Weighted clusters for a compass–Heisenberg-type model on the NbO net, K = (−1, −1, −1), J = −0.2

Spins 1/2 with Pauli matrices σ = (X, Y, Z) sit on the infinite NbO net (a cubic net of square-planar sites). Its 3D cell has three sites (A1, A2, B), and B(0,1,0) is B shifted by (0,1,0) cells. Each cell's six bonds form three symmetry classes:
class 1, K₁ = −1: x-bonds A1–B(0,1,0), A2–B (making three-site paths)
class 2, K₂ = −1: y-bonds A1–B(−1,0,0), A2–B(0,1,1) (making three-site paths)
class 3, K₃ = −1: x-bonds A1–A2, A1–A2(−1,0,−1) (making chains)
H = Σ K σᵞᵢσᵞⱼ + J Σ σᵢ·σⱼ counts each bond once, with J = −0.2. Here γ is the bond's own axis. Bound the ground-state energy per site, e.

Bounds are rounded outwards (lower ones down, upper ones up), and a tiny safety margin can shift even round values. Gaps and percentages come from the printed numbers.

Let k₁, k₂, k₃ be the means of ⟨σᵞσᵞ⟩ over each class and c₁, c₂, c₃ those of ⟨σ·σ⟩ over each class. Then e = −(2/3)k₁ − (2/3)k₂ − (2/3)k₃ − (2/15)c₁ − (2/15)c₂ − (2/15)c₃. One bond is diagonal in Bell states, with levels 1.6, 0.8, −1.2, −1.2. Term by term, e ≥ −2 × 1.2 = −2.4000.

Any state bounds e from above. These repeat a unit along the given cell vectors, perhaps with commuting or disjoint gates on top, so that interval arithmetic can evaluate them on the infinite lattice.
optimized unit | repeated by | e ≤
three unentangled spins | (1,0,0) (0,1,0) (0,0,1) | −1.7333
three spins with 6 commuting gates exp(−iθSᶻSᶻ), one a bond, in local axes | (1,0,0) (0,1,0) (0,0,1) | −1.7875
one 15-site cluster | (2,2,1) (1,0,1) (0,1,2) | −1.7714
one 15-site cluster joined by three 4-site and one 3-site gate | (2,2,1) (1,0,1) (0,1,2) | −1.7825

For Anderson's cluster bound, spread one cell's total couplings, −2 for k₁, −2 for k₂, −2 for k₃, −0.4 for c₁, −0.4 for c₂ and −0.4 for c₃, over the matching terms in a cluster, to make an operator W. Averaged over its symmetry copies, ⟨W⟩ = 3e in the ground state, so e ≥ λ/3 for its lowest eigenvalue λ. The weights can be tuned, and other terms added with weights that cancel over equivalent places, since neither changes that average. These are five of 38 clusters tried with tuned weights, each the best trade-off of bound and simplicity in its size range, except IV, picked as a weaker contrast:
I, a class-1 bond with five of its six neighbours: A1, B(0,1,0), A2(0,0,−1), A1(1,1,0), B(−1,0,0), A2, A2(−1,0,−1)
II, a class-1 bond with its six neighbours and one further site: A1, B(0,1,0), A2(0,0,−1), A2(0,1,0), A1(1,1,0), B(−1,0,0), A2, A2(−1,0,−1), B(0,0,−1)
III, a class-1 bond with five of its six neighbours and four further sites: A1, B(0,1,0), A2(0,0,−1), A2(0,1,0), A1(1,1,0), A2, A2(−1,0,−1), A1(1,0,0), A1(0,0,−1), B, B(−1,0,−1)
IV, B with its four neighbours and six further sites: B, A1(1,0,0), A2(0,−1,−1), A2, A1(0,−1,0), A1, A2(0,−1,0), A1(1,0,1), A2(−1,−1,−1), B(−1,0,0), B(0,0,1)
V, a class-1 bond with its six neighbours and five further sites: A1, B(0,1,0), A2(0,0,−1), A2(0,1,0), A1(1,1,0), B(−1,0,0), A2, A2(−1,0,−1), A2(−1,0,0), A1(1,0,0), A1(0,0,−1), B, B(−1,0,−1)

The table has certified lower bounds on e, with the number of free weights in brackets. The gap is from a row's best bound to the best trial state's energy, relative to that energy's magnitude, 1.7875.
cluster | sites | bonds by class | equal weights | tuned weights | added pair terms | added four-site terms | gap | seconds
I | 7 | 1+3+2 | −1.8480 | −1.8177 (4) | −1.8081 (8) | none free | 1.2% | 0.1
II | 9 | 3+3+2 | −1.8417 | −1.8158 (8) | −1.8049 (25) | not run | 0.97% | 0.5
III | 11 | 4+4+4 | −1.8548 | −1.8035 (10) | −1.8005 (44) | not run | 0.73% | 7
IV | 11 | 2+6+4 | −1.8649 | −1.8466 (2) | −1.8267 (7) | not run | 2.2% | 0.8
V | 13 | 5+5+4 | −1.8351 | −1.7930 (14) | −1.7896 (61)* | not run | 0.12% | 69
A * marks a search that stopped early. On V, tuned weights close 88% of the gap from −1.8351 and added pair terms 7.1%. The 9 sites of II beat the 11 of IV by 0.0218.

Number the sites of III from 1 to 11. Each row's terms share its weight evenly.
for | terms | equal weight | mean in a ground state of that W | tuned weight
k₁ | 1–2 | −0.5 | 0.891 | −1.06
k₁ | 2–4 | −0.5 | 0.889 | −0.84
k₁ | 6–10, 7–11 | −1 | 0.915 | −0.1
k₂ | 2–3 | −0.5 | 0.257 | −1
k₂ | 2–5 | −0.5 | 0.411 | −0.46
k₂ | 8–10, 9–11 | −1 | 0.400 | −0.54
k₃ | 1–6, 1–7 | −1 | 0.999 | 0.19
k₃ | 3–8, 3–9 | −1 | 0.880 | −2.19
c₁ | 1–2 | −0.1 | 0.902 | −0.19
c₁ | 2–4 | −0.1 | 0.924 | −0.19
c₁ | 6–10, 7–11 | −0.2 | 0.925 | −0.02
c₂ | 2–3 | −0.1 | 0.973 | −0.17
c₂ | 2–5 | −0.1 | 0.998 | −0.07
c₂ | 8–10, 9–11 | −0.2 | 1.000 | −0.16
c₃ | 1–6, 1–7 | −0.2 | 1.000 | −0.08
c₃ | 3–8, 3–9 | −0.2 | 0.902 | −0.32
Equal weights let k₂ be 0.257 on 2–3 but 0.411 on the equivalent 2–5. Tuning gives these two terms the weights −1.0 and −0.46, and both means become 0.217 in a mixture of the tuned W's lowest states. With these rounded weights, interval Cholesky factorization proves W ≥ −5.4122, so e ≥ −1.8041. The table's −1.8035 comes from a separate certificate, with the weights tuned to seven decimals.

The best lower bound is the table's entry for V with added pair terms, whose certificate isn't printed. So −1.7896 ≤ e ≤ −1.7875. Diagonalizing 12 sites with periods (1,2,0) (1,1,2) (1,0,0) gives an uncertified −1.7889.

Retuning cluster III, without added terms, at other values of J gives these bounds, beside some of its uncertified means:
J | e ≥ | c₁ | c₂ | c₃
−0.8 | −2.9828 | 0.99 | 0.99 | 0.98
−0.6 | −2.5876 | 0.99 | 0.99 | 0.98
−0.4 | −2.1941 | 0.98 | 0.99 | 0.97
0 | −1.4198 | 0.93 | 0.31 | 0.93
0.2 | −1.2381 | 0.95 | −0.60 | 0.95
0.6 | −1.2236 | −1.24 | −1.11 | −1.24
Used as a trial state at another J, the original ground state has energy e + ((2/3)c₁ + (2/3)c₂ + (2/3)c₃)(J + 0.2), which can't be below that row's bound. Since e ≤ −1.7875, J = 0 gives (2/3)c₁ + (2/3)c₂ + (2/3)c₃ ≥ (−1.4198 + 1.7875)/0.2 ≥ 1.838 and J = −0.8 gives (2/3)c₁ + (2/3)c₂ + (2/3)c₃ ≤ (−2.9828 + 1.7875)/(−0.6) ≤ 1.993.